Is the CCSD density matrix that of any state? CTe at 2.3 Å, (6e, 6o)

The bond is stretched from 1.89 to 2.3 Å. H is the Coulomb Hamiltonian of 6 electrons in the 6 natural orbitals of a ¹A₁ CASSCF/def2-SVP (core potential on Te) solution, with 12 inner orbitals (6 a₁, 1 a₂, 2 b₁, 3 b₂) kept full. This finite model is defined by its integrals in double precision, and its lower bounds say nothing about the continuum.

Orbitals (C2v labels; main atomic weights):
1 (a₁): σ; C 2s 80%, Te 5p 18%
2 (a₁): σ; C 2p 53%, Te 5p 33%
3 (b₁): π; Te 5p 58%, C 2p 41%
4 (b₁): π*; C 2p 58%, Te 5p 42%
5 (a₁): σ*; Te 5p 46%, C 2p 43%
6 (b₂): C 2pπ

The determinant Φ with occupations |222000⟩ lies at −304.6057 hartree. E is H's lowest singlet eigenvalue, in millihartree (mEh) from there, and −E will be called the correlation energy. Which positivity conditions do the CCSD moments break, and does that take the CCSD energy below E?

Energy bounds are rounded outwards (lower ones down, upper ones up), and the Hartree–Fock, MP2, CCSD and CCSD(T) energies towards E. The bounds' gaps, and the percentages that follow, come from the printed numbers.

⟨H⟩ is linear in the one- and two-electron density matrices (the moments), so its minimum under conditions that every state obeys is a lower bound, here certified in interval arithmetic. The minimizing moments are called the optimum. With annihilators a, occupations n = a†a and their total N, ⟨B†B⟩ ≥ 0 for any linear combination B of monomials aa (D), a†a† (Q) or a†a (G). For aaa (T1) or a†aa (T2), the three-electron terms cancel in ⟨B†B + BB†⟩ ≥ 0. The moments are spin-invariant, and obey the sum rules ⟨X(N − 6)⟩ = ⟨XS_z⟩ = 0 for X = 1 or a†a.

Full CI (56 ¹A₁ functions) gives a state Ψ with the leading weights |222000⟩ 0.817, |220200⟩ 0.092, |211110⟩ 0.028, |202020⟩ 0.014, |112002⟩ 0.0092, |022002⟩ 0.0071. Ψ proves E ≤ −126.364 and is numerically exact, so a lower bound's gap to that is its own slack. MP2, CCSD (iterated from the CISD amplitudes) and CCSD(T) are floating-point values for the same H, on the restricted Hartree–Fock solution that Φ relaxes to. Its HOMO–LUMO gap is 0.33 hartree. In mEh from Φ, it lies at −7.009, MP2 at −84.546, CCSD at −119.551 and CCSD(T) at −125.813.

The CCSD moments are symmetrized matrix elements between its left (Λ) and right states. They obey the sum rules and give its energy, but since the two states differ, squares need not be positive. Like the optima, they are uncertified. In this selection, n with no arrow counts both spins, and S is an orbital's spin.
rounded mean of | Ψ | CCSD | DQG+T1+T2 | DQG
n₁ | 1.953 | 1.955 | 1.951 | 1.940
n₂ | 1.897 | 1.909 | 1.889 | 1.867
n₃ | 1.757 | 1.811 | 1.761 | 1.738
n₄ | 0.249 | 0.195 | 0.246 | 0.277
n₅ | 0.090 | 0.079 | 0.097 | 0.103
n₆ | 0.053 | 0.051 | 0.055 | 0.075
a†₄↑a†₄↓a₃↓a₃↑ | −0.293 | −0.262 | −0.289 | −0.299
a†₅↑a†₅↓a₂↓a₂↑ | −0.132 | −0.125 | −0.136 | −0.138
a†₆↑a†₆↓a₁↓a₁↑ | −0.092 | −0.092 | −0.091 | −0.092
S₃·S₄ | −0.017 | −0.016 | −0.017 | −0.014
S₂·S₅ | −0.017 | −0.014 | −0.017 | −0.027

An eigenvalue is the least value of a condition's mean square over B with coefficients of norm 1. For the CCSD moments:
condition | eigenvalue | its operator B
D | −0.0015 | 0.69 a₅↓a₅↑ − 0.60 a₄↓a₄↑ + 0.34 a₆↓a₆↑ − 0.16 a₃↓a₃↑ + 0.10 a₂↓a₂↑ + …
Q | −0.0017 | 0.82 a†₃↑a†₃↓ − 0.44 a†₂↑a†₂↓ − 0.24 a†₁↑a†₁↓ + 0.22 a†₄↑a†₄↓ + …
G | −0.0028 | 0.55 a†₂↑a₅↑ + 0.55 a†₂↓a₅↓ + 0.39 a†₃↑a₄↑ + 0.39 a†₃↓a₄↓ − 0.19 a†₁↑a₅↑ + …
T1 | −0.0013 | 0.65 a₅↑a₄↑a₃↓ − 0.44 a₅↑a₄↓a₃↑ − 0.40 a₄↓a₄↑a₂↑ + 0.31 a₄↓a₄↑a₁↑ − 0.21 a₅↓a₄↑a₃↑ + …
T2 | −0.0047 | 0.43 n₄↑a₃↑ + 0.36 n₄↓a₃↑ − 0.29 a†₃↓a₄↓a₃↑ − 0.28 a†₃↓a₄↓a₄↑ − 0.28 a†₂↑a₅↑a₃↑ + …

CCSD violates D, for example on orbitals 4 [π*] and 6 [C 2pπ]. For B = a₆↑a₄↑, B†B = n₄↑n₆↑ has the mean 0.0033 in Ψ, but −0.0003 in CCSD.

CCSD violates Q, for example on orbitals 2 [σ], 3 [π] and 4 [π*]. Take B₁ = a†₄↑a†₄↓, B₂ = a†₃↑a†₃↓ and B₃ = a†₂↑a†₂↓.
rounded mean of | Ψ | CCSD
B₁†B₁ = (1−n₄↑)(1−n₄↓) = 1 − n₄↑ − n₄↓ + n₄↑n₄↓ | 0.8588 | 0.8852
B₂†B₂ = (1−n₃↑)(1−n₃↓) = 1 − n₃↑ − n₃↓ + n₃↑n₃↓ | 0.1048 | 0.0775
B₃†B₃ = (1−n₂↑)(1−n₂↓) = 1 − n₂↑ − n₂↓ + n₂↑n₂↓ | 0.0290 | 0.0235
B₁†B₂ = a₄↓a₄↑a†₃↑a†₃↓ = a†₃↑a†₃↓a₄↓a₄↑ | −0.2934 | −0.2622
B₁†B₃ = a₄↓a₄↑a†₂↑a†₂↓ = a†₂↑a†₂↓a₄↓a₄↑ | −0.0312 | −0.0344
B₂†B₃ = a₃↓a₃↑a†₂↑a†₂↓ = a†₂↑a†₂↓a₃↓a₃↑ | 0.0125 | 0.0139
For B = 2B₁ + 7B₂ − B₃, the last column gives ⟨B†B⟩ = 4×0.8852 + 49×0.0775 + 0.0235 − 28×0.2622 + 4×0.0344 − 14×0.0139 = −0.0368, against 0.3340 in Ψ.

CCSD violates T1, for example on orbitals 3 [π], 4 [π*] and 5 [σ*]. Take B₁ = a₅↑a₄↓a₄↑, B₂ = a₅↓a₄↑a₃↑ and B₃ = a₅↑a₄↑a₃↓ (braces are anticommutators).
rounded mean of | Ψ | CCSD
{B₁†, B₁} = n₄↑n₄↓n₅↑ + (1−n₄↑)(1−n₄↓)(1−n₅↑) = 1 − n₄↑ − n₄↓ − n₅↑ + n₄↑n₄↓ + n₄↑n₅↑ + n₄↓n₅↑ | 0.84811 | 0.86267
{B₂†, B₂} = n₃↑n₄↑n₅↓ + (1−n₃↑)(1−n₄↑)(1−n₅↓) | 0.00551 | 0.00649
{B₃†, B₃} = n₃↓n₄↑n₅↑ + (1−n₃↓)(1−n₄↑)(1−n₅↑) | 0.00627 | 0.00515
{B₁†, B₂} = −[n₄↑ + (1−n₄↑)]a†₄↓a†₅↑a₅↓a₃↑ = −a†₄↓a†₅↑a₅↓a₃↑ | −0.00108 | 0.00120
{B₁†, B₃} = −[n₄↑n₅↑ − (1−n₄↑)(1−n₅↑)]a†₄↓a₃↓ = (1 − n₄↑ − n₅↑)a†₄↓a₃↓ | −0.01068 | −0.02386
{B₂†, B₃} = [n₄↑ + (1−n₄↑)]a†₃↑a†₅↓a₅↑a₃↓ = a†₃↑a†₅↓a₅↑a₃↓ | 0.00527 | 0.00570
For B = B₁ − 19B₂ + 23B₃, the last column gives ⟨B†B + BB†⟩ = 0.86267 + 361×0.00649 + 529×0.00515 − 38×0.00120 − 46×0.02386 − 874×0.00570 = −0.19505, against 1.09783 in Ψ.

CCSD violates T2, for example on orbitals 3 [π], 4 [π*] and 5 [σ*]. Take B₁ = a†₃↓a₄↑a₃↑ and B₂ = a†₅↓a₅↑a₄↑.
rounded mean of | Ψ | CCSD
{B₁†, B₁} = n₃↑(1−n₃↓)n₄↑ + (1−n₃↑)n₃↓(1−n₄↑) = n₃↓ − n₃↑n₃↓ + n₃↑n₄↑ − n₃↓n₄↑ | 0.00533 | 0.00646
{B₂†, B₂} = n₄↑n₅↑(1−n₅↓) + (1−n₄↑)(1−n₅↑)n₅↓ | 0.00702 | 0.00469
{B₁†, B₂} = −[n₄↑ + (1−n₄↑)]a†₃↑a†₅↓a₅↑a₃↓ = −a†₃↑a†₅↓a₅↑a₃↓ | −0.00527 | −0.00570
In the last column the cross term's size exceeds the Cauchy–Schwarz limit √(0.00646×0.00469) = 0.00550. For B = B₁ + B₂, ⟨B†B + BB†⟩ = 0.00646 + 0.00469 − 2×0.00570 = −0.00025, against 0.00181 in Ψ.

The lower bounds L are:
conditions | L | gap over −E | seconds
DQ | −452.418 | 258% | 0.05
DQG | −138.180 | 9.4% | 0.09
DQG+T1 | −132.410 | 4.8% | 0.1
DQG+T1+T2 | −127.733 | 1.1% | 0.4
Each comes with an identity ⟨H⟩ − L = a sum of squares, which holds for any moments that obey the sum rules. Split by condition, the certificates found give, in mEh:
certificate | moments | D | Q | G | T1 | T2 | rounding | ⟨H⟩ − L
DQ | Ψ | 167.256 | 158.797 | – | – | – | 0.001 | 326.054
DQ | CCSD | 160.822 | 172.044 | – | – | – | 0.001 | 332.867
DQG | Ψ | 0.410 | 2.178 | 9.227 | – | – | 0.001 | 11.816
DQG | CCSD | 0.361 | 3.232 | 15.036 | – | – | 0.000 | 18.629
DQG+T1 | Ψ | 0.150 | 1.104 | 3.049 | 1.742 | – | 0.001 | 6.046
DQG+T1 | CCSD | 0.256 | 1.535 | 9.329 | 1.739 | – | 0.000 | 12.859
DQG+T1+T2 | Ψ | 0.012 | 0.038 | 0.593 | 0.000 | 0.725 | 0.001 | 1.369
DQG+T1+T2 | CCSD | 0.060 | 0.088 | 3.066 | 0.000 | 4.967 | 0.001 | 8.182

CCSD is at least 6.813 mEh above E (about 5.4% of −E), although no state has its moments. CCSD(T) is at least 0.551 mEh above E (about 0.44% of −E). MP2 is at least 41.818 mEh above E (about 33% of −E).